An electron in a layer with a magnetic field: hypervirial bounds

In effective atomic units, H = −½ d²/dz² + 0.03125(z − 1.5)² acts in the 1D continuum region 0 < z < 3, with ψ = 0 on both walls. A magnetic field B = 0.25 lies in the plane of the walls, and the momentum along them centres its parabola at z = 1.5. Use moments of the density to locate E, the lowest level, and its force on the wall at z = R = 3, meaning −∂E/∂R at fixed potential.

Bounds, including intermediate ones, are rounded outwards (lower ones down, upper ones up), and the e at which the search starts is rounded down. Gaps come from the printed numbers.

With z = 3x and e = 18E, u = ψ obeys −u″ + Qu = eu, where Q = 81/64 − (81/16)x + (81/16)x². Let ∫u² dx = 1 and w = u′(1)². For g(0) = 0, the commutator with g∂ + ∂g gives ⟨Dg⟩ = g(1)w, where Dg = ½g‴ + 2(e − Q)g′ − Q′g. So
  g = x: w = 2e − 81/32 + (243/16)⟨x⟩ − (81/4)⟨x²⟩
  g = x²: w = 4e⟨x⟩ − (81/16)⟨x⟩ + (405/16)⟨x²⟩ − (243/8)⟨x³⟩
  g = x³: w = 6e⟨x²⟩ + 3 − (243/32)⟨x²⟩ + (567/16)⟨x³⟩ − (81/2)⟨x⁴⟩
  g = x⁴: w = 8e⟨x³⟩ + 12⟨x⟩ − (81/8)⟨x³⟩ + (729/16)⟨x⁴⟩ − (405/8)⟨x⁵⟩
  g = x⁵: w = 10e⟨x⁴⟩ + 30⟨x²⟩ − (405/32)⟨x⁴⟩ + (891/16)⟨x⁵⟩ − (243/4)⟨x⁶⟩
  g = x⁶: w = 12e⟨x⁵⟩ + 60⟨x³⟩ − (243/16)⟨x⁵⟩ + (1053/16)⟨x⁶⟩ − (567/8)⟨x⁷⟩
  g = x⁷: w = 14e⟨x⁶⟩ + 105⟨x⁴⟩ − (567/32)⟨x⁶⟩ + (1215/16)⟨x⁷⟩ − 81⟨x⁸⟩
If Dg > 0 inside and g(1) ≤ 0, the two sides have opposite signs, so no level has that e. Dg is linear in e, so checking two energies excludes all between. The windows below are placed knowing the levels, from local-energy bounds.

Since 9/128 − 0.09375z + 0.03125z² ≥ 0, and the lowest level without it is at least 0.5483, E ≥ 0.5483. The search therefore starts at e = 9.

g = 4x − 5x² − 7x³ − 42x⁴ + 138x⁵ − 125x⁶ + 37x⁷ has g(1) = 0 and
  Dg = e(8 − 20x − 42x² − 336x³ + 1380x⁴ − 1500x⁵ + 518x⁶) − 249/8 − (6687/16)x + (127539/32)x² − (114735/16)x³ + (8133/16)x⁴ + (187353/16)x⁵ − (552501/32)x⁶ + (186705/16)x⁷ − 2997x⁸.
At e = 9 that is 327/8 − (9567/16)x + (115443/32)x² − (163119/16)x³ + (206853/16)x⁴ − (28647/16)x⁵ − (403317/32)x⁶ + (186705/16)x⁷ − 2997x⁸, which stays above 0.58 on 0 < x < 1, coming closest near x = 0.78.
At e = 9.5 that is 359/8 − (9727/16)x + (114771/32)x² − (165807/16)x³ + (217893/16)x⁴ − (40647/16)x⁵ − (395029/32)x⁶ + (186705/16)x⁷ − 2997x⁸, which stays above 0.45 on 0 < x < 1, coming closest near x = 0.53.
This excludes 9 ≤ e ≤ 9.5.

g = −3x² + x³ + 40x⁴ − 93x⁵ + 77x⁶ − 22x⁷ has g(1) = 0 and
  Dg = e(−12x + 6x² + 320x³ − 930x⁴ + 924x⁵ − 308x⁶) + 3 + (7923/16)x − (91953/32)x² + (69465/16)x³ + (20769/32)x⁴ − (66987/8)x⁵ + (88857/8)x⁶ − 7128x⁷ + 1782x⁸.
At e = 15 that is 3 + (5043/16)x − (89073/32)x² + (146265/16)x³ − (425631/32)x⁴ + (43893/8)x⁵ + (51897/8)x⁶ − 7128x⁷ + 1782x⁸, which stays above 0.18 on 0 < x < 1, coming closest near x = 0.50.
At e = 25 that is 3 + (3123/16)x − (87153/32)x² + (197465/16)x³ − (723231/32)x⁴ + (117813/8)x⁵ + (27257/8)x⁶ − 7128x⁷ + 1782x⁸, which stays above 0.39 on 0 < x < 1, coming closest near x = 0.22.
This excludes 15 ≤ e ≤ 25.

Local-energy bounds show that the lowest level is the only one between e = 9.5 and 15, with the next Δ ≈ 29.8 higher. For each degree of g, linear programs extend chains of excluded windows inwards from those two values until the steps become small, each aimed part of the way to the known level and checked exactly. On what is left, any g with g(1) = 1 puts w between the extremes of Dg.
degree | new windows | e ≥ | e ≤ | gap/Δ | w ≥ | w ≤ | seconds
4 | 0 | 9.5 | 15.0 | 0.18 | 18 | 30 | 0.07
6 | 0 | 9.5 | 15.0 | 0.18 | 18 | 30 | 0.09
8 | 10 | 9.86 | 10.52 | 0.022 | 19.0 | 20.4 | 0.3
10 | 14 | 10.011 | 10.046 | 0.0012 | 19.366 | 19.433 | 0.5
12 | 15 | 10.0340 | 10.0356 | 5.4e-5 | 19.4102 | 19.4132 | 0.6
The best of these give 0.557444 ≤ E ≤ 0.557534, and the force w/(2R³) = w/54 lies between 0.359448 and 0.359504.

The eigenfunction has e ≈ 10.03, ⟨x⟩ ≈ 0.5000 and ⟨x²⟩ ≈ 0.2825 (uncertified), so the first relation reads w ≈ 20.06 − 2.53 + 7.59 − 5.72 ≈ 19.4.